Stark shift of trifluoromethyl azide at 150 kV/cm

Treat trifluoromethyl azide (SMILES [N-]=[N+]=NC(F)(F)F) as a rigid rotor with principal axes a, b and c, ignoring nuclear spin. Its calculated dipole (B3LYP/def2-SVPD) is 0.72 D along the a axis and 0.04 D along the b axis. With no angular momentum about the field, a state is a function of the field's direction n = (x, y, z) in the frame (a, b, c). In GHz, with its rounded rotational constants, a coupling of 0.5034 per D·kV/cm and L = −i n×∇ on the unit sphere,

H = 5.564 L_x² + 1.92 L_y² + 1.903 L_z² − 54.4x − 3y.

Bound its lowest eigenvalue E, and how well 150 kV/cm orients the dipole. All claims are about this model, not about experiment.

Bounds, including derived ones and any figure marked "at least", are rounded outwards (lower ones down, upper ones up), and the field term's minimum is rounded down. Gaps and percentages come from the printed bounds.

The field term alone gives E ≥ −54.4827. To use the kinetic energy, take Barta's bound E ≥ min Hψ/ψ with ψ = exp(k·n). The linear part of this local energy is (3.823k_x − 54.4)x + (7.467k_y − 3)y, when k_z = 0, and the rest is −5.564(n×k)_x² − 1.92(n×k)_y² − 1.903(n×k)_z². Cancelling the linear part, with k ≈ (14.2, 0.402, 0), proves E ≥ −390, worse than before. The better choice k = (3.5, 0.16, 0) has

Hψ/ψ ≈ −41.0195x − 1.8053y − 0.0487x² + 2.1314xy − 23.3118y² − 23.6624z².

Add 23.663(x² + y² + z² − 1), which is zero, and complete the squares:

23.61(x + 0.04513y − 0.8685)² + 0.3032(y + 0.07566)² + 0.0005616z² − 41.4781.

Done in exact fractions, this gives E ≥ −41.479.

From above, k = (3.77, 0.17, 0) has |⟨n⟩| = coth 2|k| − 1/(2|k|) = 0.8675092, with |k| = 3.773831, and energy (0.8675092/3.773831)(1.9115·3.77² + 3.7335·0.17² − 54.4·3.77 − 3·0.17). Hence E ≤ −40.991.

For a convergent ladder, keep the spherical harmonics up to J, and within the rest replace the field term by its minimum, about −54.4827. That lowers H and leaves only shell J + 1 coupled; higher shells lie above 1.903(J + 2)(J + 3) − 54.4827. At J = 0 the coupled levels solve E = −54.4²/[3(−50.66 − E)] − 3²/[3(−47.02 − E)], the rest of shell 1 lies at −47.00, and the bound is the least of all these.

J | lower | Ritz (upper) | gap/|E| | time
0 | −66 | 0 | 161% | 5 ms
1 | −60 | −29 | 76% | 4 ms
2 | −51 | −38 | 32% | 5 ms
3 | −42.8 | −40.4 | 5.9% | 5 ms
4 | −41.11 | −40.94 | 0.41% | 10 ms
5 | −41.0138 | −41.0046 | 0.022% | 9 ms
6 | −41.00970 | −41.00933 | 0.00090% | 10 ms
7 | −41.009569 | −41.009559 | 2.4×10⁻⁵% | 10 ms
8 | −41.009567 | −41.009565 | 4.9×10⁻⁶% | 20 ms

So the exponentials miss E by 1.1% from below and 0.045% from above, and the ladder passes them at J = 4 and J = 5. Second-order perturbation theory, −(54.4²/3.823 + 3²/7.467)/3 = −258, is too low by at least 210. Harmonic libration about the field, with quanta 14.40 and 14.51, gives half their sum less 54.4827, or −40.03, too high by at least 0.97. Taken alone, the dipole along a gives [−40.953, −40.952] and the dipole along b gives [−0.38782, −0.38781]; their sum is too low by at least 0.33.

E is concave in the field, and its slope against the relative field is −√(54.4² + 3²)⟨cos⟩, for the angle between dipole and field. At 148.5 and 151.5 kV/cm it is at least −40.53728 and −41.48222, against at most −41.00956 midway. So (−40.53728 + 41.00956)/0.01 ≤ √(54.4² + 3²)⟨cos⟩ ≤ (−41.00956 + 41.48222)/0.01, and for trifluoromethyl azide ⟨cos⟩ lies in [0.86684, 0.86755]. The last Ritz state has ⟨n⟩ = (0.866, 0.038, 0), uncertified, for a dipole along (0.998, 0.055, 0). The next eigenvalue of this H, 3.823 above E without a field, lies in [−22.94624, −22.94623] by the last row's matrices, which is 18.0633 to 18.0634 above it.

Gaps and ratios use the printed bounds unless stated. Intermediate decimals and uncertified values are each rounded from full precision. The comparisons with E use the table's best bounds, which are tighter than the worked exponentials'.